Certifying the spin gap of an acyclic C₁₂H₁₄ non-Kekulé diradical in the Hubbard model

The molecule is C₁₂H₁₄, with the SMILES [CH2]C(=C)C=C(C=C)C(=C)C([CH2])=C. Its 12 carbons, numbered in that order, have one π orbital each, and the 11 bonds are 1–2–3, 4–5–6–7, 8–9, 10–11, 2–4, 5–8, 8–10 and 10–12. The Hamiltonian is H = −t Σ hᵢⱼ + U Σ nᵢ↑nᵢ↓, where hᵢⱼ = Σσ (c†ᵢσ cⱼσ + h.c.) hops along a bond. Here t = 1 and U = 6, so energies are in units of t.

For 12 π electrons in this finite lattice model, E(S) is the lowest energy with total spin S. Which spin lies lowest, and by how much?

Bounds are rounded outwards (lower ones down, upper ones up). Gaps and ratios come from the rounded numbers.

The Hückel levels are ±2.224, ±1.777, ±1.414, ±0.845, ±0.423 and 0 (twice), so 12 free electrons leave an open shell, with two in the two orbitals at 0. That level is spanned by |1⟩ − |3⟩ and |11⟩ − |12⟩, which share no atom. Atoms 1, 3, 4, 6, 8, 11 and 12 form one sublattice, against five in the other, so Lieb's theorem gives S = 1, but not the size of the gap. The table has the first four of the seven possible spins.

S | multiplets | free electrons | E(S) ≤ (Lanczos vector)
0 | 226,512 | −13.37 | −4.4946
1 | 382,239 | −13.37 | −4.5089
2 | 196,625 | −12.52 | −4.2392
3 | 44,044 | −10.83 | −3.7217

The trial states suggest Δ = E(0) − E(1) ≈ 0.0143, but a positive lower bound on Δ needs a lower bound on E(0) above −4.5089. We minimize ⟨H⟩ over moments for which ⟨A†B⟩ is a positive semidefinite matrix, and verify the dual solution in interval arithmetic. The sector enters as ⟨A†Z⟩ = 0 for Z = Σnᵢ − 12 and the total Sᶻ − S and S⁺, which annihilate a multiplet's top state. Moments are averaged over particle–hole conjugation and the four permutations of the atoms that preserve H. Rung 0 draws A and B from 1, cᵢσ, nᵢ, nᵢ↑nᵢ↓, cᵢ↑cᵢ↓ and the spins Sᵢ, and each later rung adds a family, all together with adjoints, spin-rotated images and i ↔ j.

rung | added | moments | seconds | E(0) ≥ | E(1) ≥ | Δ ≥ | Δ ≤
0 | – | 223 and 394 | 0.4 | −13.3686 | −13.3686 | −8.8597 | 8.8740
1 | nᵢ↓cᵢ↑ on the 12 atoms | 290 and 533 | 0.5 | −5.7008 | −5.4896 | −1.1919 | 0.9950
2 | Sᶻᵢcⱼ↑ + S⁻ᵢcⱼ↓ on the 11 bonds | 502 and 991 | 1.2 | −4.9568 | −4.8604 | −0.4479 | 0.3658
3 | Sᶻᵢcₖ↑ + S⁻ᵢcₖ↓ on the 14 pairs i, k two bonds apart | 947 and 1933 | 5.9 | −4.6574 | −4.6509 | −0.1485 | 0.1563
4 | nᵢcⱼ↑ on the 11 bonds | 1379 and 2863 | 18 | −4.6489 | −4.6418 | −0.1400 | 0.1472
5 | c†ᵢσ cⱼσ′ and cᵢσ cⱼσ′ on the 11 bonds | 1599 and 3359 | 29 | −4.6459 | −4.6395 | −0.1370 | 0.1449
6 | three-site density matrices, ρ ⪰ 0 on the 14 connected triples | 1837 and 3933 | 42 | −4.6154 | −4.6102 | −0.1065 | 0.1156
7 | Sᵢ×Sⱼ on the 11 bonds | 1915 and 4141 | 46 | −4.6045 | −4.6008 | −0.0956 | 0.1062

No rung proves Δ > 0: the last leaves 0.1099 between the bounds on E(0), which is 7.7 times the expected gap. The differences of each rung's two lower bounds, −0.2112, −0.0964, −0.0065, −0.0071, −0.0064, −0.0052 and −0.0037 from rung 1 on, are only estimates, and rungs 1, 2, 3, 4, 5, 6 and 7 have the sign opposite to the trial states'.

Fixing Sᶻ = 0 alone could never prove this order, since the triplet has such a component too. At rung 3 the bound with no condition on the spin is −4.6726, against −4.6574 for S = 0.

Some uncertified moments at rung 7, beside the symmetry-averaged trial states', are:

moment | S = 0, optimum | S = 0, trial | S = 1, optimum | S = 1, trial
⟨Sᶻ₁⟩ | 0.000 | 0.000 | 0.317 | 0.326
⟨Sᶻ₂⟩ | 0.000 | 0.000 | −0.133 | −0.144
⟨Sᶻ₄⟩ | 0.000 | 0.000 | 0.121 | 0.124
⟨Sᶻ₅⟩ | 0.000 | 0.000 | −0.078 | −0.096
⟨Sᶻ₆⟩ | 0.000 | 0.000 | 0.039 | 0.049
⟨Sᶻ₇⟩ | 0.000 | 0.000 | −0.045 | −0.065
⟨Sᶻ₈⟩ | 0.000 | 0.000 | 0.077 | 0.091
⟨Sᶻ₉⟩ | 0.000 | 0.000 | −0.090 | −0.116
⟨h₁₂⟩ | 0.768 | 0.784 | 0.766 | 0.781
⟨h₂₄⟩ | 0.631 | 0.541 | 0.631 | 0.563
⟨h₄₅⟩ | 0.915 | 0.918 | 0.902 | 0.901
⟨h₅₆⟩ | 0.595 | 0.553 | 0.595 | 0.552
⟨h₅₈⟩ | 0.605 | 0.517 | 0.615 | 0.544
⟨h₆₇⟩ | 1.014 | 1.029 | 1.014 | 1.029
⟨h₈₉⟩ | 0.952 | 0.998 | 0.941 | 0.970
⟨h₈,₁₀⟩ | 0.547 | 0.481 | 0.548 | 0.506
electrons per orbital at −0.845 | 1.506 | 1.498 | 1.503 | 1.492
electrons per orbital at −0.423 | 1.356 | 1.364 | 1.344 | 1.349
electrons per orbital at 0.000 | 1.000 | 1.000 | 1.000 | 1.000
electrons per orbital at 0.423 | 0.644 | 0.636 | 0.656 | 0.651

For other values of U the first rungs give these lower bounds on Δ.

U | E(1) ≤ | E(0) ≤ | difference | rung 1 | rung 2 | rung 3
1 | −10.875 | −10.874 | 0.001 | −0.310 | −0.112 | −0.034
2 | −8.877 | −8.871 | 0.006 | −0.650 | −0.247 | −0.087
4 | −6.123 | −6.110 | 0.013 | −1.088 | −0.422 | −0.155
8 | −3.521 | −3.508 | 0.013 | −1.143 | −0.414 | −0.122
16 | −1.836 | −1.829 | 0.007 | −0.779 | −0.253 | −0.050